Bottom of the lowest band, from local energies, in a tetragonal lattice with space group P4/ncc

A particle in the infinite continuum has H = −∇² + V, where

V = −6 C₁ + 2.5 C₂ + 4 C₃
C₁ = sin x sin y
C₂ = sin x sin 2z + sin y sin 2z
C₃ = sin 2x cos y sin z − cos x sin 2y sin z

The coordinates are the phases bᵢ·r of the cell's reciprocal basis, so ∇² = ∂x² + ∂y² + 0.75∂z², with energies in units of ħ²b₁²/2m. Reciprocal vectors G = (h, j, l) have integer entries, and |G|² = h² + j² + 0.75l². Bound the least energy E₀, which is measured from V's mean.

Bounds are rounded outwards (lower ones down, upper ones up). Percentages come from the printed numbers.

Term by term V ≥ −(6×1 + 2.5×2 + 4×2) = −19, and subdividing the cell proves V ≥ v = −11.1. To improve on E₀ ≥ −11.1, write H = (∇ + ∇S)†·(∇ + ∇S) + ε, with S real and periodic. Here ε = V + ∇²S − |∇S|² is the local energy of exp(−S). The first term is nonnegative and annihilates exp(−S), so min ε ≤ E₀ ≤ max ε (Barta).

Build S from C₁, C₂ and C₃. Each symmetrized wave C below has −∇²C = tC, so its coefficient in ∇Cᵢ·∇Cⱼ is that in CᵢCⱼ times (tᵢ + tⱼ − t)/2.

wave | t | size at most
C₁ | 2 | 1
C₂ | 4 | 2
C₃ | 5.75 | 2
C₄ = cos 2z | 3 | 1
C₅ = cos 2x + cos 2y | 4 | 2
C₆ = sin x sin y cos 2z | 5 | 1
C₇ = cos 2x cos 2z + cos 2y cos 2z | 7 | 2
C₈ = cos 2x cos 2y | 8 | 1
C₉ = cos 2x sin y sin 2z + sin x cos 2y sin 2z | 8 | 2
C₁₀ = sin 3x sin y + sin x sin 3y | 10 | 2
C₁₁ = cos 3x cos y cos z − cos x cos 3y cos z | 10.75 | 2
C₁₂ = cos 4z | 12 | 1
C₁₃ = sin 3x sin y cos 2z + sin x sin 3y cos 2z | 13 | 2
C₁₄ = cos 3x sin 2y sin z − sin 2x cos 3y sin z | 13.75 | 2
C₁₅ = sin x sin y cos 4z | 14 | 1
C₁₆ = cos 4x + cos 4y | 16 | 2
C₁₇ = cos 2x cos 4z + cos 2y cos 4z | 16 | 2
C₁₈ = cos 3x cos y cos 3z − cos x cos 3y cos 3z | 16.75 | 2
C₁₉ = sin 3x sin 3y | 18 | 1
C₂₀ = cos 4x cos 2z + cos 4y cos 2z | 19 | 2
C₂₁ = cos 4x cos 2y + cos 2x cos 4y | 20 | 2
C₂₂ = sin 3x sin 3y cos 2z | 21 | 1
C₂₃ = cos 4x cos 2y cos 2z + cos 2x cos 4y cos 2z | 23 | 2

C₁² = 1/4 − (1/4) C₅ + (1/4) C₈, so |∇C₁|² = 1/2 − (1/2) C₈
C₁C₂ = (1/2) C₂ − (1/2) C₉, so ∇C₁·∇C₂ = (1/2) C₂ + (1/2) C₉
C₁C₃ = −(1/4) C₃ − (1/4) C₁₄, so ∇C₁·∇C₃ = −(1/4) C₃ + (3/4) C₁₄
C₂² = 1/2 + C₁ − (1/4) C₅ − (1/2) C₁₂ − C₁₅ + (1/4) C₁₇, so |∇C₂|² = 2 + 3 C₁ − (1/2) C₅ + C₁₂ + 3 C₁₅ − C₁₇
C₂C₃ = −(1/4) C₁₁ + (1/4) C₁₈, so ∇C₂·∇C₃ = (1/8) C₁₁ − (7/8) C₁₈
C₃² = 1/4 − (1/4) C₁ − (1/4) C₄ + (1/8) C₅ + (1/4) C₆ − (1/8) C₇ − (1/4) C₁₀ + (1/4) C₁₃ − (1/8) C₁₆ − (1/4) C₁₉ + (1/8) C₂₀ − (1/8) C₂₁ + (1/4) C₂₂ + (1/8) C₂₃, so |∇C₃|² = 23/16 − (19/16) C₁ − (17/16) C₄ + (15/32) C₅ + (13/16) C₆ − (9/32) C₇ − (3/16) C₁₀ − (3/16) C₁₃ + (9/32) C₁₆ + (13/16) C₁₉ − (15/32) C₂₀ + (17/32) C₂₁ − (19/16) C₂₂ − (23/32) C₂₃

For S = s₁C₁ + s₂C₂ + s₃C₃, ε has mean −0.5 s₁² − 2 s₂² − 1.4375 s₃², and its terms include C₁ times −6 − 2 s₁ − 3 s₂² + 1.1875 s₃², C₂ times 2.5 − 4 s₂ − s₁s₂ and C₃ times 4 − 5.75 s₃ + 0.5 s₁s₃.

The coefficients −3, 0.625 and 16/23 would make ∇²S cancel V. Tuned for a term-by-term estimate, S = 0.3 C₂ + 0.5 C₃ gives
ε = −0.539375 − 5.973125 C₁ + 1.3 C₂ + 1.125 C₃ + 0.265625 C₄ − 0.0721875 C₅ − 0.203125 C₆ + 0.0703125 C₇ + 0.046875 C₁₀ − 0.0375 C₁₁ − 0.09 C₁₂ + 0.046875 C₁₃ − 0.27 C₁₅ − 0.0703125 C₁₆ + 0.09 C₁₇ + 0.2625 C₁₈ − 0.203125 C₁₉ + 0.1171875 C₂₀ − 0.1328125 C₂₁ + 0.296875 C₂₂ + 0.1796875 C₂₃.
The waves add up to at most 14.405 in size, so E₀ ≥ −14.95, which is no better than v.

Tuned for the true minimum, S = −1.4 C₁ + 0.4 C₂ + 0.22 C₃ gives
ε = −1.369575 − 3.622525 C₁ + 1.46 C₂ + 2.581 C₃ + 0.051425 C₄ + 0.0573125 C₅ − 0.039325 C₆ + 0.0136125 C₇ + 0.98 C₈ + 0.56 C₉ + 0.009075 C₁₀ − 0.022 C₁₁ − 0.16 C₁₂ + 0.009075 C₁₃ + 0.462 C₁₄ − 0.48 C₁₅ − 0.0136125 C₁₆ + 0.16 C₁₇ + 0.154 C₁₈ − 0.039325 C₁₉ + 0.0226875 C₂₀ − 0.0257125 C₂₁ + 0.057475 C₂₂ + 0.0347875 C₂₃.
Subdivision proves −5.55 ≤ ε ≤ 5.0 everywhere.

Since min ε is concave in S, it can be maximized numerically, and then proved by subdivision. The listed waves join S in order of their terms' sizes in the last ε above. The shortfall is measured from the upper end of −4.804 ≤ E₀ ≤ −4.803, which Ritz's method and a Schur complement give in 522 fully symmetric functions (the ground state is positive, so it has that symmetry).

waves in S | rounded coefficients of C₁, C₂, C₃ | E₀ ≥ | relative shortfall | time
C₁, C₂ and C₃ | −1.5, 0.41, 0.22 | −5.493 | 14% | 4.5 s
+ C₈, C₉ | −1.9, 0.44, 0.25 | −5.274 | 9.8% | 0.5 s
+ C₁₄, C₁₅, C₁₇ | −1.8, 0.53, 0.28 | −5.061 | 5.4% | 0.7 s
+ C₅, C₁₂, C₁₈, C₂₂, C₂₃ | −1.8, 0.54, 0.31 | −5.028 | 4.7% | 1.0 s
+ C₄, C₆, C₇, C₁₀, C₁₁, C₁₃, C₁₆, C₁₉, C₂₀, C₂₁ | −2.0, 0.53, 0.32 | −4.990 | 3.9% | 1.3 s

Add one wave to C₁, C₂ and C₃ and optimize again, for six of the 20 others. C₈ with a rounded coefficient of 0.077 gives E₀ ≥ −5.393 (removing 14% of the shortfall), C₉ with 0.088 gives −5.391 (15%), C₁₅ with −0.039 gives −5.381 (16%) and C₁₇ with 0.033 gives −5.291 (29%). C₁₄ and C₁₈ each remove little or nothing.

Second-order perturbation theory gives −6²×(1/4)/2 − 2.5²×(1/2)/4 − 4²×(1/4)/5.75 ≈ −5.977, which is provably too low, by about 24% of |E₀|.